Choosing moments to bound the energy of tetradecaheptaene in the extended Hubbard model

The molecule is C₁₄H₁₆, with the SMILES C=CC=CC=CC=CC=CC=CC=C. Its 14 carbons, numbered in that order, have one π orbital each, and the 13 bonds are 1–2–…–14. The Hamiltonian is H = −t Σ hᵢⱼ + U Σ nᵢ↑nᵢ↓ + V Σ (nᵢ − 1)(nⱼ − 1), where hᵢⱼ = Σσ (c†ᵢσ cⱼσ + h.c.) hops along a bond. Here t = 1, U = 4 and V = 1 on the bonds, so energies are in units of t.

E₀ is the lowest energy of this finite lattice model with 14 π electrons. Which of 11 families of constraints raise a lower bound on it most cheaply?

Bounds are rounded outwards (lower ones down, upper ones up). Unless stated otherwise, gaps and percentages come from the printed numbers.

The Hückel levels are ±1.956, ±1.827, ±1.618, ±1.338, ±1, ±0.618 and ±0.209, so 14 free electrons close a shell below a gap of 0.418, at a total of −17.13. With the interaction, the best determinant found, which breaks spin symmetry with |n↑ − n↓| up to 0.79, gives E₀ ≤ −7.630, and a matrix-product state of bond dimension 200 gives E₀ ≤ −9.043. Their difference, 1.413, serves as the correlation energy.

A ground state makes the matrix ⟨A†B⟩ positive semidefinite for A, B in any list of operators, and has ⟨A†(Σnᵢ − 14)⟩ = 0, so the least ⟨H⟩ under these conditions is a lower bound. The first list has 1, cᵢσ, nᵢ, nᵢ↑nᵢ↓, cᵢ↑cᵢ↓, the spins Sᵢ and their adjoints. Averaging over spin rotations, particle–hole conjugation and the twofold symmetry of H leaves 231 unknown moments, and the bound is −17.134, which up to rounding is no better than dropping the interaction. No state has the optimal moments found. They make atom 2 empty, single and double with probabilities p₀ = 0.000, p₁ = 1.000 and p₂ = 0.000, for which Cauchy–Schwarz limits √(⟨h₁₂⟩² + ⟨h₂₃⟩²) to √(8p₁)(√p₀ + √p₂) = 0.00, yet they have √(1.707² + 1.009²) = 1.98.

At atom 2 the equations of motion are
  [c₂↑, H] = −c₁↑ − c₃↑ + 4n₂↓c₂↑ + φc₂↑,
  [n₂↓c₂↑, H] = 4n₂↓c₂↑ + φn₂↓c₂↑ − (n₂↓c₁↑ − S⁻₂c₁↓ + c†₁↓c₂↑c₂↓) − (n₂↓c₃↑ − S⁻₂c₃↓ + c†₃↓c₂↑c₂↓),
where φ = (n₁ − 1) + (n₃ − 1) is the potential of the other atoms.
They suggest some of these 11 candidates, each taken together with adjoints, spin-rotated images and i ↔ j:
- Hubbard operators: nᵢ↓cᵢ↑ on the 14 atoms
- bond hops: c†ᵢσ cⱼσ′ on the 13 bonds
- bond pairs: cᵢσ cⱼσ′ on the 13 bonds
- spin-dressed electrons: Sᶻᵢcⱼ↑ + S⁻ᵢcⱼ↓ on the 13 bonds
- pair-dressed holes: c†ⱼ↓cᵢ↑cᵢ↓ on the 13 bonds
- exchange operators: Sᵢ·Sⱼ on the 13 bonds
- assisted hops: Σσ (nᵢ,−σ − ½)c†ᵢσ cⱼσ on the 13 bonds
- distant charge dressings: nᵢcₖ↑ on the 12 pairs i, k two bonds apart
- distant pair dressings: c†ₖ↓cᵢ↑cᵢ↓ on the 12 pairs i, k two bonds apart
- three-site operators: the spin-½ parts of c†cc, one factor per atom, on the 12 connected triples
- three-site density matrices: ρ ⪰ 0 on the 12 connected triples

Each round tries every candidate left. The table gives the share of the remaining gap that it closes, and in brackets the moments that it adds. Of those that close at least 2% and a third of the round's largest share, the best per added moment is kept. A row ends when its family is kept. We stop after six rounds. Figures for sets whose bounds aren't printed use unrounded values.

candidate | round 1 | round 2 | round 3 | round 4 | round 5 | round 6
Hubbard operators | 66% (70)
bond hops | 89% (240) | 68% (240) | 37% (210) | 28% (210)
bond pairs | 41% (84) | 0% (84) | 6% (72) | 2% (72) | 0.2% (72) | <0.1% (72)
spin-dressed electrons | 0% (163) | 15% (234) | 38% (204)
pair-dressed holes | 39% (150) | 2% (228) | 11% (204) | 11% (336) | 6% (336) | 8% (446)
exchange operators | 0% (120) | 0% (120) | 0% (102) | 0% (102) | 0% (168) | 0% (168)
assisted hops | 40% (475) | 1% (468) | 2% (408) | 0% (408) | 7% (408) | 8% (386)
distant charge dressings | 0% (145) | 41% (217) | 9% (205) | 7% (326) | 17% (326)
distant pair dressings | 0% (150) | 17% (222) | 4% (210) | 4% (331) | 9% (331) | 10% (470)
three-site operators | 0% (762) | 5% (954) | 7% (924) | 21% (1292) | 31% (1248) | 25% (1583)
three-site density matrices | 81% (223) | 63% (204)

round | added | moments | largest block | seconds for the kept set | E₀ ≥ | gap/correlation energy
1 | Hubbard operators | 301 | 14 | 0.2 | −11.777 | 193%
2 | three-site density matrices | 505 | 14 | 0.7 | −10.047 | 71%
3 | spin-dressed electrons | 709 | 27 | 0.9 | −9.663 | 44%
4 | bond hops | 919 | 27 | 1.8 | −9.490 | 32%
5 | distant charge dressings | 1245 | 39 | 2.9 | −9.416 | 26%
6 | distant pair dressings | 1715 | 51 | 4.8 | −9.380 | 24%

The distant charge dressings work together with the Hubbard operators: they raise the bound by under 0.001 in round 1, but by 1.113 in round 2. Once the three-site density matrices are in, the gain from bond hops falls from 1.861 to 0.373. Leaving one family out of the final set multiplies its gap by 1.36 (Hubbard operators), 1.47 (three-site density matrices), 1.65 (spin-dressed electrons), 1.62 (bond hops), 1.21 (distant charge dressings) and 1.11 (distant pair dressings).

Here are some uncertified moments of the optima found, beside the symmetry-averaged trial state's. Spin correlations are left out where the energy needn't fix them yet.

moment | round 1 | round 2 | round 6 | trial state
⟨n₁↑n₁↓⟩ | 0.086 | 0.094 | 0.092 | 0.095
⟨n₂↑n₂↓⟩ | 0.144 | 0.136 | 0.126 | 0.127
⟨n₃↑n₃↓⟩ | 0.136 | 0.123 | 0.118 | 0.123
⟨n₄↑n₄↓⟩ | 0.143 | 0.136 | 0.123 | 0.128
⟨n₅↑n₅↓⟩ | 0.139 | 0.132 | 0.122 | 0.126
⟨h₁₂⟩ | 1.398 | 1.336 | 1.351 | 1.434
⟨h₂₃⟩ | 1.085 | 1.010 | 0.894 | 0.788
⟨h₃₄⟩ | 1.234 | 1.235 | 1.204 | 1.289
⟨h₄₅⟩ | 1.157 | 1.102 | 0.986 | 0.866
⟨h₅₆⟩ | 1.201 | 1.188 | 1.167 | 1.251
⟨S₁·S₂⟩ | – | −0.425 | −0.451 | −0.493
⟨S₂·S₃⟩ | – | −0.245 | −0.230 | −0.168
⟨S₃·S₄⟩ | – | −0.357 | −0.375 | −0.401
⟨S₄·S₅⟩ | – | −0.290 | −0.267 | −0.198

The mean occupations per one-electron orbital, each rounded on its own, are:

level | round 1 | round 2 | round 6 | trial state
−1.956 | 1.968 | 1.900 | 1.879 | 1.892
−1.827 | 1.962 | 1.902 | 1.875 | 1.881
−1.618 | 1.950 | 1.923 | 1.868 | 1.861
−1.338 | 1.927 | 1.904 | 1.850 | 1.828
−1.000 | 1.877 | 1.879 | 1.805 | 1.770
−0.618 | 1.747 | 1.809 | 1.695 | 1.662
−0.209 | 1.358 | 1.472 | 1.459 | 1.493
0.209 | 0.642 | 0.528 | 0.541 | 0.507
0.618 | 0.253 | 0.191 | 0.305 | 0.338
1.000 | 0.123 | 0.121 | 0.195 | 0.230
1.338 | 0.073 | 0.096 | 0.150 | 0.172
1.618 | 0.050 | 0.077 | 0.132 | 0.139
1.827 | 0.038 | 0.098 | 0.125 | 0.119
1.956 | 0.032 | 0.100 | 0.121 | 0.108

With the multipliers checked in interval arithmetic, the families kept give −9.380 ≤ E₀ ≤ −9.043. For other values of V, here is the bracket with the first list and Hubbard operators, and the share of it that one more family closes.

V | 0 | 0.5 | 2 | 4
E₀ ≤ | −7.672 | −8.305 | −11.071 | −27.665
E₀ ≥ | −8.929 | −10.197 | −16.383 | −33.618
bond hops | 10% | 48% | 85% | 87%
bond pairs | 0% | 0% | 0% | 0%
spin-dressed electrons | 53% | 30% | 1% | 3%
pair-dressed holes | 8% | 5% | 0.4% | 3%
exchange operators | 0% | 0% | 0% | 0%
assisted hops | 0% | 1% | 1% | 1%
distant charge dressings | 4% | 27% | 58% | 75%
distant pair dressings | 3% | 17% | 4% | 12%
three-site operators | 15% | 10% | 0.3% | 18%
three-site density matrices | 35% | 54% | 66% | 89%